# Onsager's bound, improved by the squares of the random-phase approximation: 4 electrons in 5 orbitals of propargyl alcohol with its C1–C2 bond stretched to 2.40 Å

Propargyl alcohol (C₃H₄O, SMILES C#CCO, with its heavy atoms numbered from the left), with its C1–C2 bond stretched from 1.20 to 2.40 Å. Bond lengths in Å: C1–H5 1.05. We keep 4 electrons in 5 localized RHF/6-31G orbitals, and freeze the other 26. Filled in the mean field: 1 = σ(C1–H5), 2 = π(C1–C2). Empty: 3 = π*(C1–C2), 4 = p(C1), 5 = σ*(C1–H5). The exchange integrals (pq|pq) listed below are rounded up, to keep the repulsion positive.

H = Σ h_pq E_pq + ½ Σ (pq|rs) (E_pq E_rs − δ_qr E_ps), where E_pq = a†_p↑ a_q↑ + a†_p↓ a_q↓. It is defined by these rounded integrals, in millihartree, with h_pq = h_qp and (pq|rs) = (qp|rs) = (rs|pq). Any others are zero.
h11 = −2055, h22 = −1201, h33 = −1183, h44 = −1528, h55 = −1090, h12 = −1, h13 = −2, h15 = −107, h23 = −281, h25 = 2, h35 = 7, h45 = 1
(11|11) = 712, (11|22) = 309, (11|33) = 331, (11|44) = 498, (11|55) = 646, (22|22) = 355, (22|33) = 381, (22|44) = 350, (22|55) = 314, (33|33) = 419, (33|44) = 374, (33|55) = 337, (44|44) = 610, (44|55) = 496, (55|55) = 637
(12|12) = 17, (13|13) = 20, (14|14) = 39, (15|15) = 161, (23|23) = 168, (24|24) = 14, (25|25) = 11, (34|34) = 16, (35|35) = 15, (45|45) = 27
(11|13) = 2, (11|15) = −3, (11|23) = 150, (11|25) = −2, (22|15) = 60, (22|23) = −2, (22|35) = 1, (33|15) = 72, (33|23) = −9, (33|35) = 1, (44|13) = 1, (44|15) = 118, (44|23) = 153, (44|35) = 1, (55|13) = 1, (55|15) = −4, (55|23) = 142, (55|25) = −1, (55|35) = 1
(12|13) = 18, (12|15) = −1, (12|23) = −1, (12|25) = 10, (12|35) = 12, (13|15) = −1, (13|25) = 12, (13|35) = 14, (14|45) = 28, (15|23) = 40, (24|34) = 14, (25|35) = 11

Proved bounds are rounded outwards, the gaps between them come from the printed numbers, and a number after “at most” is rounded up. Means, estimates and other approximate numbers below are rounded one at a time, so a list of them can miss its exact total in the last digit, and one that shows as zero may just be small. The bounds and gains that are used to compare choices come from unrounded coefficients, so a proof with rounded ones can differ from them. Choices that are combined are tuned again together, so their gains do not simply add.

The aim is to bound the lowest energy E of 4 electrons from below, by writing H as nonnegative operators plus a one-electron operator. Write E12 for E_pq with p = 1 and q = 2, n1 = E11, T12 = E12 + E21 and |A|² = A†A.

## The repulsion as a sum of squares

Measure the densities from their mean-field values: δn1 = n1 − 2, δn2 = n2 − 2, δn3 = n3, δn4 = n4 and δn5 = n5. Let X_pq be δn_p for p = q and T_pq for p < q, and W = ½ Σ (pq|rs) X_pq X_rs, summed over p ≤ q and r ≤ s. Then H − W = Σ h_pq E_pq + J − S. Here J is the mean field's Hartree potential less its Hartree energy, and S = ½ Σ (pr|rq) E_pq is the self-interaction:
J = −3370 + 2042 n1 + 1328 n2 + 1424 n3 + 1696 n4 + 1920 n5 + 4 T13 + 114 T15 + 296 T23 − 4 T25 + 2 T35
S = 474.5 n1 + 282.5 n2 + 319 n3 + 353 n4 + 425.5 n5 + 0.5 T13 + 22.5 T15 + 16 T23 − T25 + 0.5 T35

Completing the square in each X in turn (a Cholesky factorization) writes W as a sum of squares of Hermitian operators, whose weights are all positive: δn1 356, δn2 110, δn3 5.0, δn4 90, δn5 21, T12 8.5, T13 0.46, T14 20, T15 44, T23 30, T24 7.0, T25 1.4, T34 1.0, T35 1.7, T45 3.4. Dropping W, as Onsager did, leaves
H ≥ −3370 − 487.5 n1 − 155.5 n2 − 78 n3 − 185 n4 + 404.5 n5 − T12 + 1.5 T13 − 15.5 T15 − T23 − T25 + 8.5 T35 + T45
A one-electron operator is least when the lowest eigenvectors of its matrix are filled with two electrons each. Its eigenvalues, rounded down, are −487.8, −185.1, −155.6, −78.2 and 404.9, so E ≥ −3370 − 2·487.8 − 2·185.1 = −4715.8. Here and below, weights and slacks are shown rounded, but the weights' signs and the bounds on the eigenvalues were checked in exact arithmetic.

## A trial state

H is small enough to diagonalize numerically, so we use the ground state and its energy to choose a short trial state, allowing up to seven configurations and 26 determinants in all. For an upper bound, mix these configurations, where |↑↓↑0↓⟩ means a†_1↑ a†_2↓ a†_3↑ a†_5↓ acting on the vacuum, and so on:
φ1 = |22000⟩
φ2 = |20200⟩
φ3 = |02002⟩
φ4 = |00202⟩
φ5 = |↑↓↑0↓⟩ − |↑↓↓0↑⟩ − |↓↑↑0↓⟩ + |↓↑↓0↑⟩
φ6 = |02020⟩
φ7 = |00220⟩
The determinant |22000⟩ has the energy −2·2055 − 2·1201 + 712 + 355 + 4·309 − 2·17 = −4243. By the Slater–Condon rules, the lower triangle of ⟨φi|H + 4243|φj⟩ is
φ1: 0
φ2: 168, 182
φ3: 161, 0, 1887
φ4: 0, 161, 168, 2071
φ5: −104, −32, −32, −104, 3536
φ6: 39, 0, 27, 0, 0, 1122
φ7: 0, 39, 0, 27, 0, 168, 1314
Take ψ = 100 φ1 − 59 φ2 − 8 φ3 + 5 φ4 + 2 φ5 − 3 φ6 + 2 φ7. Then ⟨ψ|H + 4243|ψ⟩ = −1580735 and ⟨ψ|ψ⟩ = 13599, so E ≤ −4243 − 1580735/13599 ≤ −4359.2.

## Where the slack is

Dropping W treats every X as if it could stay at zero. But in |22000⟩ a transition density T_ia, from an orbital i to an emptier orbital a, has ⟨T_ia²⟩ = n_i − n_a, so the loss should be near ½ Σ (n_i − n_a)(ia|ia) = 20 + 39 + 161 + 168 + 14 + 11 = 413. The bounds are in fact about 356.6 apart, of which ⟨W⟩ in ψ is 243.4, and 113.2 is the one-electron operator's mean in ψ above its minimum.

## Squares that nearly vanish on the ground state

The de-excitation E_ia gives zero on the mean-field state, so a square built around it wastes little. With a little T_ia added, w E_ia + c T_ia = (w + c) E_ia + c E_ai has the form of an annihilation operator of the random-phase approximation. For any C = Σ c_pq X_pq and w > 0,
|w E_ia + C|²/w = w E_ai E_ia + ½ (T_ia C + C T_ia) + C²/w + ½ [E_ai − E_ia, C].
The two middle terms come out of W. The commutator is a one-electron operator, by [E_pq, E_rs] = δ_qr E_ps − δ_ps E_rq. The first term has to be paid for by the gap between the two orbitals' levels, which are the coefficients of n_i and n_a in the bound on H above. The operator E_ai E_ia is at most 2, and vanishes if a is empty or i is full, so for any split w = u + v with u, v ≥ 0,
2u (2 − n_i) + 2v n_a − w E_ai E_ia ≥ 0.
Subtracting this from H raises level i by 2u and lowers level a by 2v. For an estimate take C = c T_ia alone. It uses up the term ½ K T_ia² of W, where K = (ia|ia), when c + c²/w = K/2, and its commutator c (n_a − n_i) then gains c for each electron that i has more than a. The levels meet when 2w + 2c reaches their gap Δ, which gives c = KΔ/(2K + 2Δ).

| excitation i → a | K | Δ | c | w | estimated gain |
| --- | --- | --- | --- | --- | --- |
| 1 → 3 | 20 | 409.5 | 9.5 | 195 | 19 |
| 1 → 4 | 39 | 302.5 | 17.3 | 134 | 35 |
| 1 → 5 | 161 | 892 | 68 | 378 | 136 |
| 2 → 3 | 168 | 77.5 | 26.5 | 12 | 53 |
| 2 → 4 | 14 | −29.5 | none | none | none |
| 2 → 5 | 11 | 560 | 5.4 | 275 | 11 |

Excitations that share an orbital have to share its distance from the Fermi level, so begin with the best set that share none, leaving out any that gains under a tenth as much as the largest. That is 1 → 5 and 2 → 3, for an estimated gain of 189. Once T_ia² is used up, W can stay positive only if its other terms with T_ia go too. So each further X_pq enters C with about (ia|pq)/(1 + 2c/w), less whatever any other squares already take of that coupling. Since all the levels have to fit around one Fermi level, we take w and its split into u and v from a numerical optimization of every coefficient, and then tune them to suit this rule for C.

For 1 → 5 take u = 90 and v = 220:
360 − 180 n1 + 440 n5 − 310 E51E15 ≥ 0
|310 E15 + C15|²/310 ≥ 0, with C15 = 66.1 T15 − 6 δn1 + 42 δn2 + 51 δn3 + 79 δn4 − 7 δn5 − T12 − T13 + 23.5 T23
½ [E51 − E15, C15] = −66.1 n1 + 66.1 n5 + 0.5 T15 − 0.5 T25 − 0.5 T35

For 2 → 3 take u = 0 and v = 21:
42 n3 − 21 E32E23 ≥ 0
|21 E23 + C23|²/21 ≥ 0, with C23 = 32.1 T23 + 37 δn1 − 2 δn2 − 4 δn3 + 35 δn4 + 35 δn5 + 1.6 T15
½ [E32 − E23, C23] = −32.1 n2 + 32.1 n3 + T23

Subtract all these nonnegative operators from H. An exact Cholesky factorization confirms that what remains of W is still a sum of squares. Its terms in the T_ia² are roughly
10 T13² + 20 T14² + 0.18 T15² + 1.1 T23² + 7.0 T24² + 5.5 T25²
Dropping it leaves
H ≥ −3730 − 241.4 n1 − 123.4 n2 − 152.1 n3 − 185 n4 − 101.6 n5 − T12 + 1.5 T13 − 16 T15 − 2 T23 − 0.5 T25 + 9 T35 + T45
Its eigenvalues, rounded down, are −243.3, −185.1, −153.6, −123.3 and −98.4, so E ≥ −3730 − 2·243.3 − 2·185.1 = −4586.8.

The lower bound is at most 227.6 below the upper bound. Evaluating each nonnegative part in ψ shows where that slack lies.

| part | slack |
| --- | --- |
| the bound on E51E15 | 4.9 |
| the square for 1 → 5 | 8.4 |
| the bound on E32E23 | 10.9 |
| the square for 2 → 3 | 0.4 |
| what remains of W | 88.4 |
| the one-electron part | 114.5 |
| rounding of the total and of the rows above | 0.1 |

## What to add next

- A square for another excitation takes its exchange integral out of W, but competes for the same gaps.
- The bound on E_ai E_ia is loose when both electrons have moved from i to a. Squares of pair operators can put that slack to use. A plain square leaves a loss of K − 2c = K²/(K + Δ), which is roughly twice the pair's true correlation energy, so they should win back about half of that.
- Any sum q of the δn is an integer, so q(q + 1) ≥ 0 and q(q − 1) ≥ 0. Subtracting a multiple of the first spends some of W to lower those orbitals' levels, and of the second to raise them, which can leave more room for u and v.
- A leftover term in T_ia lets the one-electron part mix i and a without paying any repulsion. Centring the squares on another density adds that density's potential, which can cancel the term.

With every coefficient optimized numerically, the inequalities used so far would give about −4585.3. The table has a selection of candidates. The last column is how much each candidate would add to that, optimized in the same way (computed, not proved).

| candidate | evidence | gain |
| --- | --- | --- |
| a square for 1 → 3 | what remains of W's T13² term is 15 in ψ, and level 3 is now 89 above level 1 | 19.5 |
| a square for 1 → 4 | what remains of W's T14² term is 36 in ψ, and level 4 is now 56 above level 1 | 3.4 |
| a square for 2 → 4 | what remains of W's T24² term is 10 in ψ, and level 4 is now 62 below level 2 | 2.4 |
| a square for 2 → 5 | what remains of W's T25² term is 8 in ψ, and level 5 is now 22 above level 2 | 3.2 |
| pair squares for 1 → 5 | ½ K²/(K + Δ) ≈ 12.3 | 11.2 |
| pair squares for 2 → 3 | ½ K²/(K + Δ) ≈ 57.5 | 0.0 |
| a downward shift of levels 2 and 3 | now at −123 and −152 | 88.1 |
| an upward shift of level 4 | now at −185 | 105.4 |
| new centres | T15 has the coefficient −16, and level 5 is now 140 above level 1 | 106.3 |

Go through the best candidates in order of gain, keeping each that still adds enough to those already kept, up to three now and two more in a second and last round. What counts as enough is set afresh in each round, from its best gain and the distance to the upper bound. Take new centres, for a bound of about −4479.0. We also tried an upward shift of level 4 and a downward shift of levels 2 and 3, each on top of that, but the gains were only 11.0 and 9.8.

After that the others would add: a square for 1 → 3, 13.1; a square for 1 → 4, 19.5; a square for 2 → 4, 0.6; a square for 2 → 5, 3.0; pair squares for 1 → 5, 10.4; pair squares for 2 → 3, 5.8; a downward shift of levels 2 and 3, 9.8; an upward shift of level 4, 11.0.

Take a square for 1 → 4 and a square for 1 → 3 as well, for a bound of about −4446.4.

## The improved proof

Start again from Onsager's form of H, with new weights and with operators D in place of the C. The weights are found as before, and the D follow the same rule as the C. With that rule and the rounding, the proof can fall short of the optimized bound.

For 1 → 5 take u = 28 and v = 247:
112 − 56 n1 + 494 n5 − 275 E51E15 ≥ 0
|275 E15 + D15|²/275 ≥ 0, with D15 = 64.9 T15 − 5 δn1 + 41 δn2 + 49 δn3 + 77 δn4 − 6 δn5 − T12 − 0.6 T13 + 23.7 T23
½ [E51 − E15, D15] = −64.9 n1 + 64.9 n5 + 0.5 T15 − 0.5 T25 − 0.3 T35

For 2 → 3 take u = 0 and v = 10:
20 n3 − 10 E32E23 ≥ 0
|10 E23 + D23|²/10 ≥ 0, with D23 = 23.9 T23 + 26 δn1 − 2 δn2 − 3 δn3 + 24 δn4 + 25 δn5 + 0.9 T15
½ [E32 − E23, D23] = −23.9 n2 + 23.9 n3 + 0.5 T23

For 1 → 4 take u = 46 and v = 0:
184 − 92 n1 − 46 E41E14 ≥ 0
|46 E14 + D14|²/46 ≥ 0, with D14 = 14.7 T14 + 17 T45
½ [E41 − E14, D14] = −14.7 n1 + 14.7 n4 − 8.5 T15

For 1 → 3 take u = 38 and v = 0:
152 − 76 n1 − 38 E31E13 ≥ 0
|38 E13 + D13|²/38 ≥ 0, with D13 = 8 T13 + δn1 + δn4 + δn5 + 13 T12 − 0.1 T15 + 8 T25 + 10 T35
½ [E31 − E13, D13] = −8 n1 + 8 n3 + 0.5 T13 − 5 T15 + 6.5 T23 − 0.05 T35

To recentre, replace each X by X − x in the D and in what remains of W, and each E_ia in its square by E_ia − x_ia/2. These squares stay nonnegative, and the commutators don't change. The x are tuned numerically along with the weights, and x_ia tends to have the opposite sign to the leftover coefficient of T_ia:
−0.04 for δn1, −0.86 for δn2, 0.34 for δn3, 0.48 for δn4, 0.04 for δn5, 0.1 for T12, −0.02 for T13, −0.04 for T15, −0.36 for T23, −0.02 for T24, 0.16 for T25, 0.02 for T34, −0.24 for T35, −0.02 for T45
The old squares minus the new ones is linear in the X, and joins the one-electron part. It is Σ (pq|rs) x_pq (X_rs − ½ x_rs) + ½ Σ w x_ia (T_ia − ½ x_ia). That comes to
−54.9542 + 28.96 n1 − 9.48 n2 − 5.32 n3 + 58.82 n4 + 30.88 n5 + 0.46 T12 + 0.06 T13 − 0.56 T14 + 3.06 T15 + 7.8 T23 − 0.08 T25 + 0.04 T34 − 0.92 T35 − 0.54 T45

Subtract all these nonnegative operators from H. An exact Cholesky factorization confirms that what remains of W is still a sum of squares. Its terms in the T_ia² are roughly
0.31 T13² + 0.10 T14² + 0.20 T15² + 0.94 T23² + 7.0 T24² + 3.8 T25²
Dropping it leaves
H ≥ −3872.9542 − 146.94 n1 − 141.08 n2 − 135.22 n3 − 140.88 n4 − 123.52 n5 − 0.54 T12 + 1.06 T13 − 0.56 T14 + 0.56 T15 − 0.2 T23 − 0.58 T25 + 0.04 T34 + 7.93 T35 + 0.46 T45
Its eigenvalues, rounded down, are −147.2, −141.1, −140.9, −139.2 and −119.5, so E ≥ −3872.9542 − 2·147.2 − 2·141.1 = −4449.5542.

The lower bound is at most 90.4 below the upper bound. Evaluating each nonnegative part in ψ shows where that slack lies.

| part | slack |
| --- | --- |
| the bound on E51E15 | 4.2 |
| the square for 1 → 5 | 10.3 |
| the bound on E32E23 | 5.2 |
| the square for 2 → 3 | 3.0 |
| the bound on E41E14 | 1.4 |
| the square for 1 → 4 | 7.3 |
| the bound on E31E13 | 1.0 |
| the square for 1 → 3 | 7.7 |
| what remains of W | 46.3 |
| the one-electron part | 3.9 |
| rounding of the total and of the rows above | 0.1 |

## Result

So, rounding outwards, −4449.6 ≤ E ≤ −4359.2 is proved for this Hamiltonian. The window is 90.4 millihartree wide, against the 116.2 by which the upper bound lies below the mean-field determinant. Diagonalizing in floating point gives E ≈ −4359.6, which isn't part of the proof.